Saturation field of competing exchange on the staggered dimer cubic lattice, J = (−1, 1, 0.5)

Spins 1/2 sit on the infinite staggered dimer cubic lattice. Its 3D cell has two sites (A1, A2), and A2(−1,1,1) is A2 shifted by (−1,1,1) cells. Each cell's six bonds form three symmetry classes:
class 1, J₁ = −1: A1–A2 (making dimers)
class 2, J₂ = 1: A1–A2(−1,1,1) (making dimers)
class 3, J₃ = 0.5: A1–A2(−1,0,0), A1–A2(0,0,1), A1–A2(−1,1,0), A1–A2(0,1,1) (making sheets)
H = Σ J Sᵢ·Sⱼ − h Σ Sᶻᵢ counts each bond once, with ħ = 1. Bound h*, the least h at which the fully polarized state is a ground state.

Bounds are rounded outwards (lower ones down, upper ones up). Gaps come from the printed bounds.

Let p₁, p₂, p₃ average the singlet projector Π = 1/4 − S·S by class, and n average ν = 1/2 − Sᶻ. A cell's energy exceeds the polarized state's by p₁ − p₂ − 2p₃ + 2hn. Since 0 ≤ Πᵢⱼ ≤ νᵢ + νⱼ, and the antiferromagnetic couplings sum to 3 at A1, h* ≤ 3.

Give a magnon, or one flipped spin, the amplitudes u = 1, −1 on A1, A2 in every cell. A bond's Π is then (Δu)²/2, and by class Σ(Δu)² is 4, 4 and 4 × 2² = 16. So h* ≥ (−4 + 4 + 0.5 × 16)/(2 × 2) = 2.

This optimized state lies below the polarized one for h under its entry, by interval arithmetic.
state | h* ≥
one magnon, with Bloch phases (90°, 0°, −90°) per cell | 2.414
A search for compact bound states of two, three or four magnons found none that beats one magnon.

Spread the coefficients of p₁ − p₂ − 2p₃ + 2hn over a cluster to make an operator W, perhaps with added terms whose weights cancel over equivalent places. If W ≥ 0, then summing its symmetry copies shows that no state lies below the polarized one, so h* ≤ h. Here is one of 12 clusters tried with tuned weights, the best trade-off of bound and simplicity in its size range:
I, a square: A1, A2, A1(1,0,0), A2(0,1,1)
The table has the best h at which a search by Newton's method certified each, to 0.001, with the number of free weights in brackets.
cluster | sites | equal weights | tuned weights | added pair terms | added three-site terms | gap relative to 2.414 | seconds
I | 4 | 3.237 | 2.415 (1) | none free | none free | 0.041% | 0.3

At h = 2.42, number the sites of I from 1 to 4 and share out these weights evenly:
Π, class 1, total 1: 1 over 1–2
Π, class 2, total −1: −1 over 3–4
Π, class 3, total −2: −2 over 1–4, 2–3
ν, total 4.84: 1.42 over 1, 2; 3.42 over 3, 4
With 1 to 4 flipped spins, W's lowest levels are 0.0029, 0.0058, 1.5, 4.8. Interval Cholesky factorization proves W ≥ 0.0028 outside the polarized state, where it vanishes, so h* ≤ 2.42. The table's 2.415 comes from a separate certificate at that h, with the weights tuned to seven decimals.

The best upper bound is the table's entry for I with tuned weights, whose certificate isn't printed. So 2.414 ≤ h* ≤ 2.415. The two sides are only 0.001 apart.